The Neumann gap of a polyomino of 25 squares

· · · · A · · ·
· · · · B C · ·
· · · · D E F ·
· · · G H I J ·
· · K L · M N O
· P Q R S T · U
V W X · Y · · ·

With ∂ψ/∂n = 0 on the boundary of these 25 unit squares, the continuum −∇² has λ₁ = 0. Bound λ₂. Where does the comparison with a graph lose?

Bounds are rounded outwards (lower ones down, upper ones up). Widths come from the printed bounds.

Let m be the mean of ψ on a square. Over adjacent pairs, Σ(m − m′)² ≤ ∫|∇ψ|², and the variance within the squares is at most ∫|∇ψ|²/π². Adding the variances between and within them gives 1/λ₂ ≤ 1/a + 1/π², where a is the gap of the squares' graph Laplacian.

Dropping BD, DH, FJ, JN, KQ, LR and WX leaves a tree. Join every pair of squares by its path. By Cauchy–Schwarz, 25/a is at most the largest total length of the paths through one link.

link | smaller side | sizes | each side's summed distances to it | total length
IM | ABCDEFGHIJKL | 12, 13 | 25, 42 | 12×13 + 13×25 + 12×42 = 985
MT | PQRSTVWXY | 9, 16 | 27, 43 | 9×16 + 16×27 + 9×43 = 963
ST | PQRSVWXY | 8, 17 | 19, 59 | 8×17 + 17×19 + 8×59 = 931
RS | PQRVWX | 6, 19 | 12, 77 | 6×19 + 19×12 + 6×77 = 804
QR | PQVWX | 5, 20 | 7, 96 | 5×20 + 20×7 + 5×96 = 720
EI | ABCDEF | 6, 19 | 8, 66 | 6×19 + 19×8 + 6×66 = 662
HI | GHKL | 4, 21 | 6, 70 | 4×21 + 21×6 + 4×70 = 490
PQ | PVW | 3, 22 | 3, 117 | 3×22 + 22×3 + 3×117 = 483
GH | GKL | 3, 22 | 3, 91 | 3×22 + 22×3 + 3×91 = 405
CE | ABC | 3, 22 | 3, 87 | 3×22 + 22×3 + 3×87 = 393
MN | NOU | 3, 22 | 3, 73 | 3×22 + 22×3 + 3×73 = 351
PW | VW | 2, 23 | 1, 139 | 2×23 + 23×1 + 2×139 = 347
GL | KL | 2, 23 | 1, 113 | 2×23 + 23×1 + 2×113 = 295
BC | AB | 2, 23 | 1, 109 | 2×23 + 23×1 + 2×109 = 287
NO | OU | 2, 23 | 1, 95 | 2×23 + 23×1 + 2×95 = 259
VW | V | 1, 24 | 0, 162 | 24 + 162 = 186
KL | K | 1, 24 | 0, 136 | 24 + 136 = 160
AB | A | 1, 24 | 0, 132 | 24 + 132 = 156
QX | X | 1, 24 | 0, 122 | 24 + 122 = 146
OU | U | 1, 24 | 0, 118 | 24 + 118 = 142
SY | Y | 1, 24 | 0, 94 | 24 + 94 = 118
DE | D | 1, 24 | 0, 92 | 24 + 92 = 116
EF | F | 1, 24 | 0, 92 | 24 + 92 = 116
IJ | J | 1, 24 | 0, 79 | 24 + 79 = 103

So a ≥ 5/197 and λ₂ ≥ 0.0253. The full Laplacian has the diagonal (1, 3, 2, 3, 4, 2, 2, 3, 4, 3, 2, 3, 3, 3, 2, 2, 4, 3, 3, 2, 1, 1, 3, 2, 1). With 0.0922 taken off it, the pivots are 0.908, 1.81, 1.35, 2.13, 2.24, 1.46, 1.91, 1.66, 2.16, 1.19, 1.91, 1.49, 1.94, 0.596, 0.229, 1.91, 1.93, −4.46, 3.13, 6.51, 0.541, 0.908, 1.15, 0.031, 0.0014. Only R's is negative, so a > 0.0922 and λ₂ ≥ 0.0913. From above, try a bilinear ψ with these corner values:

  ·   ·   ·   · −14 −14   ·   ·   ·
  ·   ·   ·   · −13 −13 −12   ·   ·
  ·   ·   ·   · −11 −11 −11 −11   ·
  ·   ·   ·   1  −4  −8 −10 −11   ·
  ·   ·  11   6   1  −6  −9 −11 −12
  ·  20  15  11   7  −2  −6 −12 −13
 24  22  19  15   5   2  −2 −13 −13
 24  23  20  19   3   4   ·   ·   ·

Summed from A to Y, ∫|∇ψ|² = (6 + 24 + 16 + 190 + 34 + 4 + 300 + 264 + 52 + 16 + 244 + 304 + 148 + 118 + 12 + 154 + 192 + 336 + 258 + 192 + 4 + 16 + 60 + 84 + 22)/6 = 1525/3, ∫ψ² = (6564 + 5196 + 4978 + 2692 + 3616 + 4162 + 186 + 780 + 2476 + 3790 + 4282 + 1558 + 1264 + 3304 + 5190 + 13072 + 8196 + 3408 + 444 + 240 + 5854 + 19468 + 15906 + 12030 + 448)/36 = 32276/9 and ∫ψ = −3/4. Without its mean, ψ gives λ₂ ≤ 0.142. On triangles of diameter h, Crouzeix–Raviart elements with Liu's correction, and conforming linear ones, give these lower and upper bounds:

h | edges | lower | upper | width/upper | time
1 | 169 | 0.105 | 0.143 | 27% | 10 ms
1/2 | 638 | 0.114 | 0.130 | 12% | 20 ms
1/4 | 2476 | 0.1186 | 0.1245 | 4.7% | 50 ms
1/8 | 9752 | 0.1203 | 0.1227 | 2.0% | 0.4 s (also bounding λ₃ to λ₆)

Test each step on an accurate normalized trial state, of energy 0.1214 (uncertified). Its Σ(m − m′)² is 0.09377, which is 77% of that energy. Its means carry 99.1% of the norm, and their Rayleigh quotient on the graph is 0.0946, against a ≈ 0.0922. The largest jumps in m are 0.099 at GH, 0.096 at RS, 0.095 at QR and 0.095 at GL.